# Finding the square that refutes an approximate density matrix: one C=S bond of thioacetaldehyde with the three bonds at C2 in one plane

Thioacetaldehyde (C₂H₄S, SMILES CC=S, with its heavy atoms numbered from the left), with the three bonds at C2 in one plane. Bond lengths in Å: C2–S 1.61. We keep 4 electrons in 4 localized RHF/cc-pVDZ orbitals, and freeze the other 28. Filled in the mean field: 1 = σ(C2–S), 2 = π(C2–S). Empty: 3 = π*(C2–S), 4 = σ*(C2–S).

H = Σ h_pq E_pq + ½ Σ (pq|rs) (E_pq E_rs − δ_qr E_ps), where E_pq = a†_p↑ a_q↑ + a†_p↓ a_q↓. It is defined by these rounded integrals, in units of 5 millihartree, with h_pq = h_qp and (pq|rs) = (qp|rs) = (rs|pq). Any others are zero.
h11 = −482, h22 = −334, h33 = −289, h44 = −265, h14 = −13, h23 = −14
(11|11) = 139, (11|22) = 91, (11|33) = 92, (11|44) = 113, (22|22) = 82, (22|33) = 80, (22|44) = 84, (33|33) = 92, (33|44) = 88, (44|44) = 104
(12|12) = 11, (13|13) = 4, (14|14) = 24, (23|23) = 22, (24|24) = 5, (34|34) = 6
(11|14) = 12, (11|23) = 9, (22|23) = −1, (33|14) = 13, (33|23) = 13, (44|14) = 8, (44|23) = 5
(12|13) = 3, (12|24) = −1, (12|34) = 7, (13|24) = 4, (13|34) = 3, (14|23) = 18

Proved bounds are rounded outwards. Means, estimates and other approximate numbers below are rounded one at a time, so a list of them can miss its exact total in the last digit, and one that shows as zero may just be small.

Several common approximations to the lowest energy E of 4 electrons aren't the energy of any state, so they can fall below E. When one does, its one- and two-electron density matrices must give a negative mean to some operator that is really nonnegative. The aim is to find a simple one, a square |A|² = A†A, since the same squares are what a rigorous lower bound would need.

## A trial state

H is small enough to diagonalize numerically, so we use the ground state and its energy to choose a short trial state, allowing up to six configurations and 20 determinants in all. For an upper bound, mix these configurations, where |2↑↓0⟩ means a†_1↑ a†_1↓ a†_2↑ a†_3↓ acting on the vacuum, and so on:
φ1 = |2200⟩
φ2 = |2020⟩
φ3 = |↑↑↓↓⟩ − 2|↑↓↑↓⟩ + |↑↓↓↑⟩ + |↓↑↑↓⟩ − 2|↓↑↓↑⟩ + |↓↓↑↑⟩
φ4 = |0202⟩
φ5 = |2↑↓0⟩ − |2↓↑0⟩
φ6 = |2002⟩
The determinant |2200⟩ has the energy −2·482 − 2·334 + 139 + 82 + 4·91 − 2·11 = −1069. By the Slater–Condon rules, the lower triangle of ⟨φi|H + 1069|φj⟩ is
φ1: 0
φ2: 22, 118
φ3: 108, 66, 3234
φ4: 24, 0, 66, 383
φ5: 0, 28, 78, 0, 148
φ6: 5, 6, −42, 11, 0, 222
Take ψ = 100 φ1 − 17 φ2 − 3 φ3 − 6 φ4 + 4 φ5 − 2 φ6. Then ⟨ψ|H + 1069|ψ⟩ = −86552 and ⟨ψ|ψ⟩ = 10469, so E ≤ −1069 − 86552/10469 ≤ −1077.26.

## Three approximations

For each excited configuration φk, let v be its matrix element with φ1, d its diagonal element in the matrix above, and s = ⟨φk|φk⟩. Second-order (Epstein–Nesbet) perturbation theory gives it the amplitude −v/d and lowers the energy by v²/d. Treating the excitations as independent solves each 2 × 2 problem with φ1 exactly, which lowers the energy by √((d/2s)² + v²/s) − d/2s. The coupled electron pair approximation CEPA(0) keeps the couplings between the excitations, and solves Σ_l K_kl t_l = −v_k, with K the excited configurations' block of the matrix above. Each excitation then lowers the energy by −v t. We confine all three methods to these configurations, which we picked from the single and double excitations of φ1 in the ground state.

| configuration | v | d | s | second order | independent | CEPA(0) t | −v t |
| --- | --- | --- | --- | --- | --- | --- | --- |
| φ2 | 22 | 118 | 1 | 4.10 | 3.97 | −0.1805 | 3.97 |
| φ3 | 108 | 3234 | 12 | 3.61 | 3.56 | −0.030 | 3.24 |
| φ4 | 24 | 383 | 1 | 1.50 | 1.50 | −0.057 | 1.37 |
| φ5 | 0 | 148 | 2 | 0.00 | 0.00 | 0.050 | 0.00 |
| φ6 | 5 | 222 | 1 | 0.11 | 0.11 | −0.0205 | 0.10 |

The energies are about −1078.32 from second-order perturbation theory, −1078.14 from independent excitations and −1077.68 from CEPA(0). Diagonalizing gives E ≈ −1077.56 (computed, not proved), so all three are too low. Consider CEPA(0).

## Its density matrices

The linear equations make ⟨u|H − E₁|u⟩ stationary, for u = φ1 + Σ t φ and E₁ the energy of φ1, and its value is then Σ v t. So the method's energy is Σ w ⟨u|H|u⟩ for these unnormalized vectors u and weights w, with the amplitudes rounded:
u1 = φ1 − 0.18 φ2 − 0.03 φ3 − 0.057 φ4 + 0.05 φ5 − 0.021 φ6, with w = 1
u2 = φ1, with w = −0.05189
The last weight makes Σ w ⟨u|u⟩ = 1. With these rounded amplitudes, taking the means of all one- and two-electron operators by the same rule gives the energy −1077.68 and the occupations (1.983, 1.919, 0.081, 0.018), after rounding. Only φ1 has a negative weight. So a square can be negative only if it is smaller on u1 than on φ1, for their lengths.

## The search

Let P_pp = a_p↓ a_p↑ and P_pq = a_q↓ a_p↑ + a_p↓ a_q↑ remove singlet pairs, let R_pq = (√2 a_q↑ a_p↑, a_q↓ a_p↑ + a_q↑ a_p↓, √2 a_q↓ a_p↓) remove a triplet pair, and let S_pq = ½ a_p† σ a_q, with σ the Pauli matrices. Write P12 for P_pq with p = 1 and q = 2, and so on, and sum a vector's square over its components. Squares of the P and R make up the D condition, those of their adjoints the Q condition, and those of the E and S the G condition. In each of the six types P, R, P†, R†, E and S, start from an operator A that annihilates φ1, and an operator B that takes φ1, or another configuration, to the same place as A takes an excited configuration. The mean of |A + cB|² is least at c = −⟨A†B⟩/⟨B†B⟩, where it is ⟨A†A⟩ − ⟨A†B⟩²/⟨B†B⟩. To find such pairs, compute these means for every A that annihilates φ1 and every B of its type that doesn't, apart from the E_pp and S_pp.

Of the 32 pairs with |⟨A†B⟩| > 0.02 and ⟨B†B⟩ > 0.1, the table has the eight with the largest ⟨A†B⟩²/⟨B†B⟩, taking at most two of each type.

| A | B | ⟨A†A⟩ | ⟨A†B⟩ | ⟨B†B⟩ | least mean |
| --- | --- | --- | --- | --- | --- |
| P33 | P22 | 0.0324 | −0.1800 | 0.9514 | −0.0017 |
| P34 | P12 | 0.0162 | −0.1800 | 1.9174 | −0.0007 |
| R13 | R12 | 0.2310 | 0.2460 | 5.7091 | 0.2204 |
| P12† | P34† | 0.0162 | −0.1800 | 1.9174 | −0.0007 |
| P22† | P33† | 0.0328 | −0.1800 | 0.9518 | −0.0012 |
| E14 | E32 | 0.0227 | −0.1800 | 1.9289 | 0.0059 |
| E23 | E32 | 0.0910 | −0.3600 | 1.9289 | 0.0238 |
| S23 | S32 | 0.0499 | 0.2700 | 1.4284 | −0.0011 |

An operator can take part in several excitations, and then it needs a partner for each. So in each type, take up to ten operators from the leading pairs, and try every set of two to four of them that has an A and a B and is connected by means above 0.02 in size. The best set is the one whose matrix of means ⟨X†Y⟩ has the lowest eigenvalue, after a penalty for each extra operator. Of the 68 sets tried, here is the best in each type, unless it has only two operators, with the lower triangle of its matrix of means.

For adding a singlet pair:
P22†: 0.0328
P33†: −0.1800, 0.9518
P44†: −0.0210, 0.0038, 0.9855
Before rounding, its lowest eigenvalue is about −0.0016.

For moving an electron:
E14: 0.0227
E32: −0.1800, 1.9289
E41: −0.1140, 0.0427, 1.9872
Before rounding, its lowest eigenvalue is about −0.0002.

For moving an electron with a spin matrix:
S23: 0.0499
S32: 0.2700, 1.4284
S41: 0.0450, 0.0107, 1.4796
Before rounding, its lowest eigenvalue is about −0.0023.

## A negative square

Among the best sets of each type, the most negative eigenvalue is about −0.0023, and comes from moving an electron with a spin matrix. Rounding its eigenvector gives the square
|S23 − 0.19 S32 − 0.03 S41|²
Its matrix elements ⟨u|·|u⟩ in u1 and u2 are about 0.00055 and 0.05550. With their weights these add up to about −0.00233, and exact arithmetic confirms that the sum is negative. In ψ, which is a real state, the same square has the mean 0.00096.

## Result

So it is proved that no state, pure or mixed, has these density matrices: they break the G condition. The lowest eigenvalues of the whole D, Q and G matrices, in these operators, are about −0.0017, −0.0016 and −0.0024. Imposing all three conditions and minimizing gives a lower bound of about −1077.84 (computed, not proved), which is 0.16 below the approximate energy. So these squares rule out the method's density matrices, but this bound doesn't rule out its energy.

# The same method for one C=S bond of thioacetaldehyde with the three bonds at C2 each 16° out of plane

Thioacetaldehyde (C₂H₄S, SMILES CC=S, with its heavy atoms numbered from the left), with the three bonds at C2 each 16° out of plane. Bond lengths in Å: C2–S 1.61. We keep 4 electrons in 4 localized RHF/cc-pVDZ orbitals, and freeze the other 28. Filled in the mean field: 1 = σ(C2–S), 2 = π(C2–S). Empty: 3 = π*(C2–S), 4 = σ*(C2–S).

H = Σ h_pq E_pq + ½ Σ (pq|rs) (E_pq E_rs − δ_qr E_ps), where E_pq = a†_p↑ a_q↑ + a†_p↓ a_q↓. It is defined by these rounded integrals, in units of 5 millihartree, with h_pq = h_qp and (pq|rs) = (qp|rs) = (rs|pq). Any others are zero.
h11 = −482, h22 = −336, h33 = −291, h44 = −265, h12 = 1, h13 = 5, h14 = −15, h23 = −15, h24 = −5, h34 = −5
(11|11) = 139, (11|22) = 92, (11|33) = 91, (11|44) = 113, (22|22) = 81, (22|33) = 81, (22|44) = 84, (33|33) = 91, (33|44) = 87, (44|44) = 104
(12|12) = 11, (13|13) = 4, (14|14) = 24, (23|23) = 24, (24|24) = 5, (34|34) = 6
(11|13) = −2, (11|14) = 11, (11|23) = 9, (11|24) = 3, (22|12) = −1, (22|14) = 1, (22|23) = 1, (22|24) = 2, (33|12) = 2, (33|13) = 1, (33|14) = 11, (33|23) = 13, (33|24) = 1, (44|13) = −2, (44|14) = 9, (44|23) = 5, (44|24) = 1
(12|13) = 3, (12|14) = 2, (12|23) = 3, (12|24) = −1, (12|34) = 7, (13|14) = 1, (13|23) = 2, (13|24) = 4, (13|34) = 2, (14|23) = 18, (14|34) = −2, (23|34) = −2

Several common approximations to the lowest energy E of 4 electrons aren't the energy of any state, so they can fall below E.

## A trial state

H is small enough to diagonalize numerically, so we use the ground state and its energy to choose a short trial state, allowing up to six configurations and 20 determinants in all. For an upper bound, mix these configurations, where |2↑↓0⟩ means a†_1↑ a†_1↓ a†_2↑ a†_3↓ acting on the vacuum, and so on:
φ1 = |2200⟩
φ2 = |2020⟩
φ3 = |↑↑↓↓⟩ − 2|↑↓↑↓⟩ + |↑↓↓↑⟩ + |↓↑↑↓⟩ − 2|↓↑↓↑⟩ + |↓↓↑↑⟩
φ4 = |0202⟩
φ5 = |2↑↓0⟩ − |2↓↑0⟩
φ6 = |↑↓20⟩ − |↓↑20⟩
The determinant |2200⟩ has the energy −2·482 − 2·336 + 139 + 81 + 4·92 − 2·11 = −1070. By the Slater–Condon rules, the lower triangle of ⟨φi|H + 1070|φj⟩ is
φ1: 0
φ2: 24, 110
φ3: 108, 66, 3210
φ4: 24, 0, 66, 379
φ5: 2, 26, 54, 0, 148
φ6: −4, 6, 30, 0, 4, 360
Take ψ = 100 φ1 − 19 φ2 − 3 φ3 − 6 φ4 + 3 φ5 + 2 φ6. Then ⟨ψ|H + 1070|ψ⟩ = −94988 and ⟨ψ|ψ⟩ = 10531, so E ≤ −1070 − 94988/10531 ≤ −1079.01.

## Three approximations

| configuration | v | d | s | second order | independent | CEPA(0) t | −v t |
| --- | --- | --- | --- | --- | --- | --- | --- |
| φ2 | 24 | 110 | 1 | 5.24 | 5.01 | −0.2097 | 5.03 |
| φ3 | 108 | 3210 | 12 | 3.63 | 3.59 | −0.0289 | 3.12 |
| φ4 | 24 | 379 | 1 | 1.52 | 1.51 | −0.0583 | 1.40 |
| φ5 | 2 | 148 | 2 | 0.03 | 0.03 | 0.033 | −0.07 |
| φ6 | −4 | 360 | 2 | 0.04 | 0.04 | 0.017 | 0.07 |

The energies are about −1080.46 from second-order perturbation theory, −1080.18 from independent excitations and −1079.55 from CEPA(0). Diagonalizing gives E ≈ −1079.47 (computed, not proved), so all three are too low. Consider CEPA(0).

## Its density matrices

The linear equations make ⟨u|H − E₁|u⟩ stationary, for u = φ1 + Σ t φ and E₁ the energy of φ1, and its value is then Σ v t. So the method's energy is Σ w ⟨u|H|u⟩ for these unnormalized vectors u and weights w, with the amplitudes rounded:
u1 = φ1 − 0.21 φ2 − 0.029 φ3 − 0.058 φ4 + 0.033 φ5 + 0.017 φ6, with w = 1
u2 = φ1, with w = −0.060312
With these rounded amplitudes, taking the means of all one- and two-electron operators by the same rule gives the energy −1079.55 and the occupations (1.983, 1.899, 0.102, 0.017), after rounding. Only φ1 has a negative weight. So a square can be negative only if it is smaller on u1 than on φ1, for their lengths.

## The search

Of the 34 pairs with |⟨A†B⟩| > 0.02 and ⟨B†B⟩ > 0.1, the table has the eight with the largest ⟨A†B⟩²/⟨B†B⟩, taking at most two of each type.

| A | B | ⟨A†A⟩ | ⟨A†B⟩ | ⟨B†B⟩ | least mean |
| --- | --- | --- | --- | --- | --- |
| P33 | P22 | 0.0447 | −0.2100 | 0.9431 | −0.0021 |
| P34 | P12 | 0.01514 | −0.17400 | 1.89785 | −0.0008 |
| R34 | R12 | 0.00505 | 0.17400 | 5.64971 | −0.0003 |
| P12† | P34† | 0.0163 | −0.1740 | 1.8967 | 0.0003 |
| P22† | P33† | 0.0441 | −0.2100 | 0.9431 | −0.0027 |
| E14 | E32 | 0.0219 | −0.1740 | 1.9056 | 0.0060 |
| E23 | E32 | 0.1083 | −0.4200 | 1.9056 | 0.0157 |
| S23 | S32 | 0.06784 | 0.31500 | 1.41584 | −0.0022 |

Of the 105 sets tried, here is the best in each type, unless it has only two operators, with the lower triangle of its matrix of means.

For moving an electron:
E14: 0.0219
E23: 0.0466, 0.1083
E32: −0.1740, −0.4200, 1.9056
E41: −0.1160, −0.1740, 0.0466, 1.9876
Before rounding, its lowest eigenvalue is about −0.0006.

For moving an electron with a spin matrix:
S23: 0.0678
S32: 0.3150, 1.4158
S41: 0.0435, 0.0117, 1.4806
Before rounding, its lowest eigenvalue is about −0.0032.

## A negative square

Among the best sets of each type, the most negative eigenvalue is about −0.0032, and comes from moving an electron with a spin matrix. Rounding its eigenvector gives the square
|S23 − 0.22 S32 − 0.03 S41|²
Its matrix elements ⟨u|·|u⟩ in u1 and u2 are about 0.00111 and 0.07395. With their weights these add up to about −0.00335, and exact arithmetic confirms that the sum is negative. In ψ, which is a real state, the same square has the mean 0.00235.

## Result

So it is proved that no state, pure or mixed, has these density matrices: they break the G condition. The lowest eigenvalues of the whole D, Q and G matrices, in these operators, are about −0.0026, −0.0027 and −0.0038. Imposing all three conditions and minimizing gives a lower bound of about −1079.81 (computed, not proved), which is 0.26 below the approximate energy. So these squares rule out the method's density matrices, but this bound doesn't rule out its energy.

# The same method for one C=S bond of thioacetaldehyde with the three bonds at C2 each 32° out of plane

Thioacetaldehyde (C₂H₄S, SMILES CC=S, with its heavy atoms numbered from the left), with the three bonds at C2 each 32° out of plane. Bond lengths in Å: C2–S 1.61. We keep 4 electrons in 4 localized RHF/cc-pVDZ orbitals, and freeze the other 28. Filled in the mean field: 1 = σ(C2–S), 2 = π(C2–S). Empty: 3 = π*(C2–S), 4 = σ*(C2–S).

H = Σ h_pq E_pq + ½ Σ (pq|rs) (E_pq E_rs − δ_qr E_ps), where E_pq = a†_p↑ a_q↑ + a†_p↓ a_q↓. It is defined by these rounded integrals, in units of 5 millihartree, with h_pq = h_qp and (pq|rs) = (qp|rs) = (rs|pq). Any others are zero.
h11 = −481, h22 = −343, h33 = −298, h44 = −266, h13 = 4, h14 = −20, h23 = −17, h24 = −9, h34 = −6
(11|11) = 138, (11|22) = 91, (11|33) = 88, (11|44) = 112, (22|22) = 82, (22|33) = 82, (22|44) = 84, (33|33) = 86, (33|44) = 85, (44|44) = 104
(12|12) = 10, (13|13) = 3, (14|14) = 24, (23|23) = 26, (24|24) = 5, (34|34) = 6
(11|13) = −2, (11|14) = 9, (11|23) = 6, (11|24) = 5, (11|34) = 1, (22|12) = 1, (22|13) = 1, (22|14) = 5, (22|23) = 7, (22|24) = 3, (33|12) = 2, (33|13) = 1, (33|14) = 6, (33|23) = 8, (33|24) = 1, (44|13) = −1, (44|14) = 10, (44|23) = 6, (44|24) = 2
(12|13) = 1, (12|14) = 3, (12|23) = 5, (12|34) = 6, (13|14) = 1, (13|23) = 2, (13|24) = 3, (13|34) = 1, (14|23) = 18, (14|34) = −2, (23|24) = −1, (23|34) = −2, (24|34) = 1

Several common approximations to the lowest energy E of 4 electrons aren't the energy of any state, so they can fall below E.

## A trial state

H is small enough to diagonalize numerically, so we use the ground state and its energy to choose a short trial state, allowing up to six configurations and 20 determinants in all. For an upper bound, mix these configurations, where |↑↓20⟩ means a†_1↑ a†_2↓ a†_3↑ a†_3↓ acting on the vacuum, and so on:
φ1 = |2200⟩
φ2 = |2020⟩
φ3 = |↑↑↓↓⟩ − 2|↑↓↑↓⟩ + |↑↓↓↑⟩ + |↓↑↑↓⟩ − 2|↓↑↓↑⟩ + |↓↓↑↑⟩
φ4 = |0202⟩
φ5 = |↑↓20⟩ − |↓↑20⟩
φ6 = |2↑0↓⟩ − |2↓0↑⟩
The determinant |2200⟩ has the energy −2·481 − 2·343 + 138 + 82 + 4·91 − 2·10 = −1084. By the Slater–Condon rules, the lower triangle of ⟨φi|H + 1084|φj⟩ is
φ1: 0
φ2: 26, 96
φ3: 108, 72, 3156
φ4: 24, 0, 72, 378
φ5: −4, 4, 24, 0, 324
φ6: 2, −4, −42, −6, −2, 224
Take ψ = 200 φ1 − 46 φ2 − 5 φ3 − 11 φ4 + 3 φ5 − 4 φ6. Then ⟨ψ|H + 1084|ψ⟩ = −438142 and ⟨ψ|ψ⟩ = 42587, so E ≤ −1084 − 438142/42587 ≤ −1094.28.

## Three approximations

| configuration | v | d | s | second order | independent | CEPA(0) t | −v t |
| --- | --- | --- | --- | --- | --- | --- | --- |
| φ2 | 26 | 96 | 1 | 7.042 | 6.589 | −0.25174 | 6.545 |
| φ3 | 108 | 3156 | 12 | 3.696 | 3.645 | −0.02754 | 2.974 |
| φ4 | 24 | 378 | 1 | 1.524 | 1.518 | −0.0586 | 1.406 |
| φ5 | −4 | 324 | 2 | 0.049 | 0.049 | 0.01737 | 0.069 |
| φ6 | 2 | 224 | 2 | 0.018 | 0.018 | −0.020 | 0.040 |

The energies are about −1096.33 from second-order perturbation theory, −1095.82 from independent excitations and −1095.03 from CEPA(0). Diagonalizing gives E ≈ −1094.66 (computed, not proved), so all three are too low. Consider CEPA(0).

## Its density matrices

The linear equations make ⟨u|H − E₁|u⟩ stationary, for u = φ1 + Σ t φ and E₁ the energy of φ1, and its value is then Σ v t. So the method's energy is Σ w ⟨u|H|u⟩ for these unnormalized vectors u and weights w, with the amplitudes rounded:
u1 = φ1 − 0.252 φ2 − 0.028 φ3 − 0.059 φ4 + 0.017 φ5 − 0.02 φ6, with w = 1
u2 = φ1, with w = −0.077771
With these rounded amplitudes, taking the means of all one- and two-electron operators by the same rule gives the energy −1095.03 and the occupations (1.983, 1.862, 0.138, 0.017), after rounding. Only φ1 has a negative weight. So a square can be negative only if it is smaller on u1 than on φ1, for their lengths.

## The search

Of the 34 pairs with |⟨A†B⟩| > 0.02 and ⟨B†B⟩ > 0.1, the table has the eight with the largest ⟨A†B⟩²/⟨B†B⟩, taking at most two of each type.

| A | B | ⟨A†A⟩ | ⟨A†B⟩ | ⟨B†B⟩ | least mean |
| --- | --- | --- | --- | --- | --- |
| P33 | P22 | 0.0641 | −0.2520 | 0.9257 | −0.0045 |
| P34 | P12 | 0.0141 | −0.1680 | 1.8605 | −0.0011 |
| P12† | P34† | 0.0153 | −0.1680 | 1.8594 | 0.0001 |
| P22† | P33† | 0.0635 | −0.2520 | 0.9265 | −0.0050 |
| E14 | E32 | 0.0211 | −0.1680 | 1.8663 | 0.0060 |
| E23 | E32 | 0.1417 | −0.5040 | 1.8663 | 0.0056 |
| S14 | S41 | 0.0064 | 0.0885 | 1.4808 | 0.0011 |
| S23 | S32 | 0.0969 | 0.3780 | 1.3903 | −0.0059 |

Of the 134 sets tried, here is the best in each type, unless it has only two operators, with the lower triangle of its matrix of means.

For moving an electron:
E23: 0.1417
E32: −0.5040, 1.8663
E41: −0.1680, 0.0522, 1.9870
Before rounding, its lowest eigenvalue is about −0.0059.

## A negative square

Among the best sets of each type, the most negative eigenvalue is about −0.0059, and comes from moving an electron. Rounding its eigenvector gives the square
|E23 + 0.27 E32 + 0.08 E41|²
Its matrix elements ⟨u|·|u⟩ in u1 and u2 are about 0.00602 and 0.15860. With their weights these add up to about −0.00631, and exact arithmetic confirms that the sum is negative. In ψ, which is a real state, the same square has the mean 0.00716.

## Result

So it is proved that no state, pure or mixed, has these density matrices: they break the G condition. The lowest eigenvalues of the whole D, Q and G matrices, in these operators, are about −0.0048, −0.0048 and −0.0070. Imposing all three conditions and minimizing gives a lower bound of about −1095.01 (computed, not proved), which rules out the approximate energy too, by 0.02.

# The same method for 6 electrons in 5 orbitals of 2-azabutadiene

2-azabutadiene (C₃H₅N, SMILES C=CN=C, with its heavy atoms numbered from the left). Bond lengths in Å: C1–C2 1.33; N–C4 1.25. We keep 6 electrons in 5 localized RHF/6-31G orbitals, and freeze the other 24. Filled in the mean field: 1 = sp(N), 2 = π(N–C4), 3 = π(C1–C2). Empty: 4 = π*(N–C4), 5 = π*(C1–C2). Only the repulsion integrals that round to at least 20 millihartree in size are kept, and the mean field of the others is included in h.

H = Σ h_pq E_pq + ½ Σ (pq|rs) (E_pq E_rs − δ_qr E_ps), where E_pq = a†_p↑ a_q↑ + a†_p↓ a_q↓. It is defined by these rounded integrals, in units of 10 millihartree, with h_pq = h_qp and (pq|rs) = (qp|rs) = (rs|pq). Any others are zero.
h11 = −265, h22 = −234, h33 = −180, h44 = −199, h55 = −156, h13 = 6, h15 = 12, h23 = −8, h24 = −39, h25 = −6, h34 = −5, h35 = 18, h45 = −4
(11|11) = 73, (11|22) = 47, (11|33) = 25, (11|44) = 47, (11|55) = 28, (22|22) = 49, (22|33) = 23, (22|44) = 50, (22|55) = 25, (33|33) = 45, (33|44) = 23, (33|55) = 46, (44|44) = 53, (44|55) = 25, (55|55) = 49
(12|12) = 3, (14|14) = 4, (15|15) = 2, (24|24) = 16, (35|35) = 13
(11|15) = −8, (11|23) = 2, (11|24) = 16, (11|25) = 3, (11|34) = 2, (11|35) = −5, (11|45) = 3, (22|15) = −4, (22|24) = 5, (22|25) = 3, (22|34) = 3, (22|35) = −4, (22|45) = 2, (33|15) = 3, (33|24) = 3, (33|25) = −2, (33|34) = −3, (44|15) = −4, (44|24) = 2, (44|25) = 3, (44|34) = 3, (44|35) = −4, (44|45) = 2, (55|15) = 3, (55|24) = 5, (55|25) = −2, (55|34) = −3
(12|14) = 3, (13|35) = 2, (15|24) = −2, (23|24) = 2, (23|35) = −2, (24|45) = 2, (35|45) = −2

Several common approximations to the lowest energy E of 6 electrons aren't the energy of any state, so they can fall below E.

## A trial state

H is small enough to diagonalize numerically, so we use the ground state and its energy to choose a short trial state, allowing up to six configurations and 20 determinants in all. For an upper bound, mix these configurations, where |2↑2↓0⟩ means a†_1↑ a†_1↓ a†_2↑ a†_3↑ a†_3↓ a†_4↓ acting on the vacuum, and so on:
φ1 = |22200⟩
φ2 = |20220⟩
φ3 = |22002⟩
φ4 = |02220⟩
φ5 = |↑↑2↓↓⟩ − |↑↓2↑↓⟩ − |↓↑2↓↑⟩ + |↓↓2↑↑⟩
φ6 = |2↑2↓0⟩ − |2↓2↑0⟩
The determinant |22200⟩ has the energy −2·265 − 2·234 − 2·180 + 73 + 49 + 45 + 4·47 + 4·25 + 4·23 − 2·3 = −817. By the Slater–Condon rules, the lower triangle of ⟨φi|H + 817|φj⟩ is
φ1: 0
φ2: 16, 72
φ3: 13, 0, 68
φ4: 4, 3, 0, 90
φ5: −8, −8, 0, 0, 422
φ6: 2, −4, 0, −6, 0, 102
Take ψ = 100 φ1 − 20 φ2 − 18 φ3 − 4 φ4 + φ5 − 3 φ6. Then ⟨ψ|H + 817|ψ⟩ = −63012 and ⟨ψ|ψ⟩ = 10762, so E ≤ −817 − 63012/10762 ≤ −822.85.

## Three approximations

| configuration | v | d | s | second order | independent | CEPA(0) t | −v t |
| --- | --- | --- | --- | --- | --- | --- | --- |
| φ2 | 16 | 72 | 1 | 3.556 | 3.395 | −0.2206 | 3.530 |
| φ3 | 13 | 68 | 1 | 2.485 | 2.401 | −0.19118 | 2.485 |
| φ4 | 4 | 90 | 1 | 0.178 | 0.177 | −0.03913 | 0.157 |
| φ5 | −8 | 422 | 4 | 0.152 | 0.151 | 0.0148 | 0.118 |
| φ6 | 2 | 102 | 2 | 0.039 | 0.039 | −0.0306 | 0.061 |

The energies are about −823.41 from second-order perturbation theory, −823.16 from independent excitations and −823.35 from CEPA(0). Diagonalizing gives E ≈ −823.27 (computed, not proved), so two of them are too low. Consider CEPA(0).

## Its density matrices

The linear equations make ⟨u|H − E₁|u⟩ stationary, for u = φ1 + Σ t φ and E₁ the energy of φ1, and its value is then Σ v t. So the method's energy is Σ w ⟨u|H|u⟩ for these unnormalized vectors u and weights w, with the amplitudes rounded:
u1 = φ1 − 0.221 φ2 − 0.191 φ3 − 0.039 φ4 + 0.015 φ5 − 0.031 φ6, with w = 1
u2 = φ1, with w = −0.089665
With these rounded amplitudes, taking the means of all one- and two-electron operators by the same rule gives the energy −823.35 and the occupations (1.996, 1.899, 1.927, 0.104, 0.074), after rounding. Only φ1 has a negative weight. So a square can be negative only if it is smaller on u1 than on φ1, for their lengths.

## The search

Of the 36 pairs with |⟨A†B⟩| > 0.02 and ⟨B†B⟩ > 0.1, the table has the eight with the largest ⟨A†B⟩²/⟨B†B⟩, taking at most two of each type.

| A | B | ⟨A†A⟩ | ⟨A†B⟩ | ⟨B†B⟩ | least mean |
| --- | --- | --- | --- | --- | --- |
| P44 | P22 | 0.0504 | −0.2210 | 0.9483 | −0.0011 |
| P55 | P33 | 0.0365 | −0.1910 | 0.9635 | −0.0014 |
| P22† | P44† | 0.04884 | −0.22100 | 0.94682 | −0.0027 |
| P33† | P55† | 0.0365 | −0.1910 | 0.9626 | −0.0014 |
| E24 | E42 | 0.10333 | −0.44200 | 1.89928 | 0.0005 |
| E35 | E53 | 0.0730 | −0.3820 | 1.9261 | −0.0028 |
| S24 | S42 | 0.0733 | 0.3315 | 1.4202 | −0.0041 |
| S35 | S53 | 0.0547 | 0.2865 | 1.4446 | −0.0021 |

Of the 45 sets tried, here is the best in each type, unless it has only two operators, with the lower triangle of its matrix of means.

For removing a singlet pair:
P44: 0.0504
P11: −0.0390, 0.9976
P22: −0.2210, 0.0086, 0.9483
Before rounding, its lowest eigenvalue is about −0.0024.

## A negative square

Among the best sets of each type, the most negative eigenvalue is about −0.0039, and comes from moving an electron with a spin matrix. Rounding its eigenvector gives the square
|S24 − 0.23 S42|²
Its matrix elements ⟨u|·|u⟩ in u1 and u2 are about 0.003016 and 0.079350. With their weights these add up to about −0.00410, and exact arithmetic confirms that the sum is negative. In ψ, which is a real state, the same square has the mean 0.00364.

## Result

So it is proved that no state, pure or mixed, has these density matrices: they break the G condition. The lowest eigenvalues of the whole D, Q and G matrices, in these operators, are about −0.0025, −0.0028 and −0.0054. Imposing all three conditions and minimizing gives a lower bound of about −823.42 (computed, not proved), which is 0.07 below the approximate energy. So these squares rule out the method's density matrices, but this bound doesn't rule out its energy.

# The same method for 8 electrons in 5 orbitals of cyclobutanone with its O–C2 bond stretched to 1.55 Å

Cyclobutanone (C₄H₆O, SMILES O=C1CCC1, with its heavy atoms numbered from the left), with its O–C2 bond stretched from 1.20 to 1.55 Å. Its heavy atoms lie in the yz plane. We keep 8 electrons in 5 delocalized RHF/6-31G* orbitals, named by their main parts, and freeze the other 30. Filled in the mean field: 1 = s(O) + σ(O–C2), 2 = s(O) − σ(O–C2), 3 = py(O), 4 = πx(O–C2). Empty: 5 = σ*(O–C2).

H = Σ h_pq E_pq + ½ Σ (pq|rs) (E_pq E_rs − δ_qr E_ps), where E_pq = a†_p↑ a_q↑ + a†_p↓ a_q↓. It is defined by these rounded integrals, in units of 10 millihartree, with h_pq = h_qp and (pq|rs) = (qp|rs) = (rs|pq). Any others are zero.
h11 = −547, h22 = −448, h33 = −476, h44 = −435, h55 = −394, h12 = −18, h15 = −60, h25 = 67
(11|11) = 74, (11|22) = 63, (11|33) = 71, (11|44) = 63, (11|55) = 63, (22|22) = 62, (22|33) = 58, (22|44) = 54, (22|55) = 60, (33|33) = 75, (33|44) = 60, (33|55) = 58, (44|44) = 59, (44|55) = 55, (55|55) = 67
(12|12) = 14, (13|13) = 14, (14|14) = 11, (15|15) = 10, (23|23) = 3, (24|24) = 3, (25|25) = 16, (34|34) = 3, (35|35) = 3, (45|45) = 3
(11|12) = 2, (11|15) = 12, (11|25) = −12, (22|12) = 2, (22|15) = 3, (22|25) = −5, (33|12) = 6, (33|15) = 11, (33|25) = −13, (44|12) = 3, (44|15) = 8, (44|25) = −8, (55|12) = −6, (55|15) = 7, (55|25) = −1
(12|15) = −3, (12|25) = −10, (13|23) = 3, (13|35) = 3, (14|24) = 2, (14|45) = 2, (15|25) = −6, (23|35) = −1

Several common approximations to the lowest energy E of 8 electrons aren't the energy of any state, so they can fall below E.

## A trial state

H is small enough to diagonalize numerically, so we use the ground state and its energy to choose a short trial state, allowing up to six configurations and 20 determinants in all. For an upper bound, mix these configurations, where |↑↓222⟩ means a†_1↑ a†_2↓ a†_3↑ a†_3↓ a†_4↑ a†_4↓ a†_5↑ a†_5↓ acting on the vacuum, and so on:
φ1 = |22220⟩
φ2 = |20222⟩
φ3 = |↑↓222⟩ − |↓↑222⟩
φ4 = |02222⟩
φ5 = |22202⟩
φ6 = |22022⟩
The determinant |22220⟩ has the energy −2·547 − 2·448 − 2·476 − 2·435 + 74 + 62 + 75 + 59 + 4·63 + 4·71 + 4·63 + 4·58 + 4·54 + 4·60 − 2·14 − 2·14 − 2·11 − 2·3 − 2·3 − 2·3 = −2162. By the Slater–Condon rules, the lower triangle of ⟨φi|H + 2162|φj⟩ is
φ1: 0
φ2: 16, 125
φ3: 12, −18, 380
φ4: 10, 14, −18, 237
φ5: 3, 3, −4, 11, 82
φ6: 3, 3, −6, 14, 3, 94
Take ψ = 100 φ1 − 13 φ2 − 4 φ3 − 3 φ4 − 3 φ5 − 2 φ6. Then ⟨ψ|H + 2162|ψ⟩ = −30360 and ⟨ψ|ψ⟩ = 10223, so E ≤ −2162 − 30360/10223 ≤ −2164.96.

## Three approximations

| configuration | v | d | s | second order | independent | CEPA(0) t | −v t |
| --- | --- | --- | --- | --- | --- | --- | --- |
| φ2 | 16 | 125 | 1 | 2.0480 | 2.0155 | −0.128592 | 2.0575 |
| φ3 | 12 | 380 | 2 | 0.3789 | 0.3782 | −0.040 | 0.4800 |
| φ4 | 10 | 237 | 1 | 0.4219 | 0.4212 | −0.03489 | 0.3489 |
| φ5 | 3 | 82 | 1 | 0.1098 | 0.1096 | −0.02826 | 0.0848 |
| φ6 | 3 | 94 | 1 | 0.0957 | 0.0956 | −0.02427 | 0.0728 |

The energies are about −2165.05 from second-order perturbation theory, −2165.02 from independent excitations and −2165.04 from CEPA(0). Diagonalizing gives E ≈ −2164.98 (computed, not proved), so all three are too low. Consider CEPA(0).

## Its density matrices

The linear equations make ⟨u|H − E₁|u⟩ stationary, for u = φ1 + Σ t φ and E₁ the energy of φ1, and its value is then Σ v t. So the method's energy is Σ w ⟨u|H|u⟩ for these unnormalized vectors u and weights w, with the amplitudes rounded:
u1 = φ1 − 0.129 φ2 − 0.04 φ3 − 0.035 φ4 − 0.028 φ5 − 0.024 φ6, with w = 1
u2 = φ1, with w = −0.022426
With these rounded amplitudes, taking the means of all one- and two-electron operators by the same rule gives the energy −2165.04 and the occupations (1.994, 1.964, 1.999, 1.998, 0.045), after rounding. Only φ1 has a negative weight. So a square can be negative only if it is smaller on u1 than on φ1, for their lengths.

## The search

Of the 22 pairs with |⟨A†B⟩| > 0.02 and ⟨B†B⟩ > 0.1, the table has the eight with the largest ⟨A†B⟩²/⟨B†B⟩, taking at most two of each type.

| A | B | ⟨A†A⟩ | ⟨A†B⟩ | ⟨B†B⟩ | least mean |
| --- | --- | --- | --- | --- | --- |
| P55 | P12 | 0.02243 | 0.08000 | 1.96427 | 0.0192 |
| P55 | P22 | 0.0224 | −0.1290 | 0.9802 | 0.0054 |
| P12† | P55† | 0.0064 | 0.0800 | 0.9776 | −0.0001 |
| P22† | P55† | 0.0166 | −0.1290 | 0.9776 | −0.0004 |
| E15 | E52 | 0.0057 | 0.0800 | 1.9551 | 0.0024 |
| E25 | E52 | 0.03648 | −0.25800 | 1.95515 | 0.0024 |
| S15 | S52 | 0.00424 | −0.06000 | 1.46636 | 0.0018 |
| S25 | S52 | 0.02736 | 0.19350 | 1.46636 | 0.0018 |

Of the 72 sets tried, here is the best in each type, unless it has only two operators, with the lower triangle of its matrix of means.

For removing a singlet pair:
P55: 0.0224
P11: −0.0350, 0.9956
P22: −0.1290, 0.0045, 0.9802
P12: 0.0800, 0.0103, 0.0028, 1.9643
Before rounding, its lowest eigenvalue is about 0.0009.

For adding a singlet pair:
P22†: 0.0166
P12†: −0.0103, 0.0064
P55†: −0.1290, 0.0800, 0.9776
Before rounding, its lowest eigenvalue is about −0.0005.

For moving an electron:
E25: 0.0365
E51: 0.0800, 1.9551
E52: −0.2580, 0.0000, 1.9551
Before rounding, its lowest eigenvalue is about −0.0008.

For moving an electron with a spin matrix:
S25: 0.0274
S51: −0.0600, 1.4664
S52: 0.1935, 0.0000, 1.4664
Before rounding, its lowest eigenvalue is about −0.0006.

## A negative square

Among the best sets of each type, the most negative eigenvalue is about −0.0008, and comes from moving an electron. Rounding its eigenvector gives the square
|E25 − 0.04 E51 + 0.13 E52|²
Its matrix elements ⟨u|·|u⟩ in u1 and u2 are about 0.00000 and 0.03700. With their weights these add up to about −0.00083, and exact arithmetic confirms that the sum is negative. In ψ, which is a real state, the same square has the mean 0.00000.

## Result

So it is proved that no state, pure or mixed, has these density matrices: they break the G condition. The lowest eigenvalues of the whole D, Q and G matrices, in these operators, are about −0.0004, −0.0006 and −0.0009. Imposing all three conditions and minimizing gives a lower bound of about −2164.98 (computed, not proved), which rules out the approximate energy too, by 0.06.